The best shape of cluster for the Hubbard model on the simple hexagonal lattice at n = 1

Spin-½ electrons move on an infinite three-dimensional lattice. The bond vectors, in the lattice basis, are of two types:
  α: (1,0,0), (0,1,0), (1,1,0), with t = 1
  β (between layers): (0,0,1), with t = 0.25
Each site has eight bonds.

  H = −Σ_bonds t T_ij + Σ_sites U d_i,

with T_ij = Σ_σ (c†_iσ c_jσ + h.c.), n_i = n_i↑ + n_i↓ and d_i = n_i↑ n_i↓. Here U = 4. There is n = 1 electron per site, and e is the ground-state energy per site.

Which of these clusters of five sites gives the highest lower bound on e? Sites are named by position, so 100 is the site at (1,0,0).
  (a) 000 001 002 003 010
  (b) 000 001 002 003 011
  (c) 000 001 002 010 012
  (d) 011 101 110 111 221
  (e) 000 001 002 010 110
  (f) 000 001 010 020 120
  (g) 000 001 010 011 110
  (h) 000 001 010 110 120
  (i) 000 001 010 100 110

Bounds are rounded outwards (lower ones down, upper ones up), and a tiny safety margin can shift even round values. Gaps come from the printed numbers.

Averaging a ground state over the lattice's symmetries keeps its energy and gives equivalent terms equal means. So if a cluster operator h has the same total coefficient, for each type of term, as one cell of H − μ Σ n_i, then e − μ = ⟨h⟩, which is at least the lowest level λ of h over all sectors of particle number and Sᶻ. Each bound has its own best μ, and a cluster's means refer to a mixture of the lowest states of h with the right density. A cell has three α bonds and one β bond, so with the sites numbered as listed, equal weights are:
cluster | bonds | shape | weight of a bond (α, β) | of a site
(a) | α 15, β 12 23 34 | path | 3, 1/3 | 1/5
(b) | α 25, β 12 23 34 | tree | 3, 1/3 | 1/5
(c) | α 14 35, β 12 23 | path | 3/2, 1/2 | 1/5
(d) | α 14 24 45, β 34 | star | 1, 1 | 1/5
(e) | α 14 15 45, β 12 23 | triangle, two dangling sites | 1, 1/2 | 1/5
(f) | α 13 34 35 45, β 12 | triangle, two dangling sites | 3/4, 1 | 1/5
(g) | α 13 15 24 35, β 12 34 | triangle, 4-ring | 3/4, 1/2 | 1/5
(h) | α 13 14 34 35 45, β 12 | two triangles, one dangling site | 3/5, 1 | 1/5
(i) | α 13 14 15 35 45, β 12 | two triangles, one dangling site | 3/5, 1 | 1/5

Upper bounds come from trial states. Uncorrelated sites, filled at random so as to minimize just the on-site terms, have energy 0. A Hartree–Fock state with no appreciable local spins and about equal densities on all sites gives e ≤ −0.9911. Separate rods holding 7/12 of the bonds, in matrix-product states of bond dimension 50, give e ≤ −0.8805. A gap is the distance from a lower bound to −0.9911, relative to the energy 0.9911 gained over the uncorrelated sites.

Each bound is at its best μ. N lists the particle numbers in one optimal mixture, with uncertified probabilities.
cluster | equal weights | optimized weights | gap | N | seconds
(a) | −5.6654 | −5.1029 | 415% | 3 (0.186), 4 (0.122), 5 (0.308), 6 (0.283), 7 (0.080), 8 (0.019), others (0.002) | 0.3
(b) | −5.6508 | −5.0929 | 414% | 3 (0.206), 4 (0.105), 5 (0.281), 6 (0.299), 7 (0.109) | 0.3
(c) | −5.2693 | −5.1029 | 415% | 4 (0.21), 5 (0.58), 6 (0.21) | 0.1
(d) | −2.9961 | −2.6401 | 166% | 2 (0.008), 3 (0.061), 4 (0.116), 5 (0.596), 6 (0.184), 7 (0.029), 8 (0.006) | 0.2
(e) | −3.1060 | −2.4450 | 147% | 4 (0.08), 5 (0.84), 6 (0.08) | 0.3
(f) | −3.0119 | −2.5370 | 156% | 5 | 0.2
(g) | −2.9849 | −2.4038 | 143% | 5 | 0.1
(h) | −2.3514 | −2.1224 | 114% | 5 | 0.2
(i) | −2.2904 | −2.0934 | 111% | 4 (0.05), 5 (0.90), 6 (0.05) | 0.2

Cluster (i) is best either way. Here a cluster with more bonds always gives the better optimized bound. Reweighting helps (e) most, by 0.6610.

The weights of (a), at μ = 2, round to
  h = −3 T_15 − 0.25 T_12 + 2.52 d_1 + 1.48 d_5 − 1.26 n_1 − 0.74 n_5.
With 0, 1, 2, … electrons the lowest levels are about 0.00, −4.02, −7.103, −7.103, −7.103, −7.103, −7.103, −7.103, −7.103, −4.02, 0.00. The proved minimum gives e ≥ −7.1029 + 2 = −5.1029.

The weights of (h), at μ = 3.51, round to
  h = −1.31(T_13 + T_14)/2 − 0.69 T_34 − (T_35 + T_45)/2 − 0.25 T_12 + 1.2 d_1 + 0.14 d_2 + 2.17(d_3 + d_4)/2 + 0.49 d_5 − 0.8 n_1 − 0.14 n_2 − 2.16(n_3 + n_4)/2 − 0.41 n_5.
The levels are about 0.00, −2.52, −4.76, −5.29, −5.621, −5.638, −5.622, −5.52, −4.97, −4.13, −3.02. The proved minimum gives e ≥ −5.6378 + 3.51 = −2.1278. A separate certificate, not shown, has less rounded coefficients, and its own minimum over all particle numbers gives −2.1224.

For (i), at μ = 2.95, h is the sum over rows of the coefficient times the average of the operators.
operators | equal share | mean at equal shares (uncertified) | optimized coefficient, rounded
T_ij on α bonds, total −3:
  T_13, T_14 | 2/5 | 0.89 | −1.28
  T_15 | 1/5 | 1.32 | −0.73
  T_35, T_45 | 2/5 | 0.92 | −0.99
d_i, total 4:
  d_1 | 1/5 | 0.10 | 1.76
  d_2 | 1/5 | 0.01 | 0.14
  d_3, d_4 | 2/5 | 0.38 | 1.06
  d_5 | 1/5 | 0.10 | 1.04
n_i, total −2.95:
  n_1 | 1/5 | 0.71 | −1.33
  n_2 | 1/5 | 0.96 | 0.02
  n_3, n_4 | 2/5 | 1.31 | −0.66
  n_5 | 1/5 | 0.71 | −0.98
The terms that leave no choice add −0.25 T_12.
The levels are about 0.00, −2.52, −4.65, −4.92, −5.044, −5.045, −5.043, −4.73, −4.06, −3.17, −1.90. The proved minimum gives e ≥ −5.0447 + 2.95 = −2.0947. A separate certificate with less rounded coefficients gives −2.0934. Equal weights let ⟨n_3⟩ exceed ⟨n_5⟩ by 0.60, and the optimum brings both to about 1.00.

The gap 1.1023 of (i) splits among the terms of H by the difference of their uncertified means:
term | coefficient per site | mean in the bound | in the best trial state | part of the gap
T_ij on α bonds | −3 | 0.862 | 0.652 | 0.630
T_ij on β bonds | −0.25 | 1.034 | 0.140 | 0.224
d_i | 4 | 0.188 | 0.250 | 0.248

Two shapes can share H, each adding its own λ. Pairing (i) with (a), (b), (c), (d), (e), (f), (g) or (h) gains nothing at this precision.

Result: −2.0934 ≤ e ≤ −0.9911, a gap of 111%. The lower bound comes from the separate certificate for cluster (i).

With U set to zero, the optimized bounds become (a) −6.0208, (b) −6.0105, (c) −6.0208, (d) −3.5001, (e) −3.2929, (f) −3.3862, (g) −3.2501, (h) −2.9705 and (i) −2.9535, so the lead is unchanged.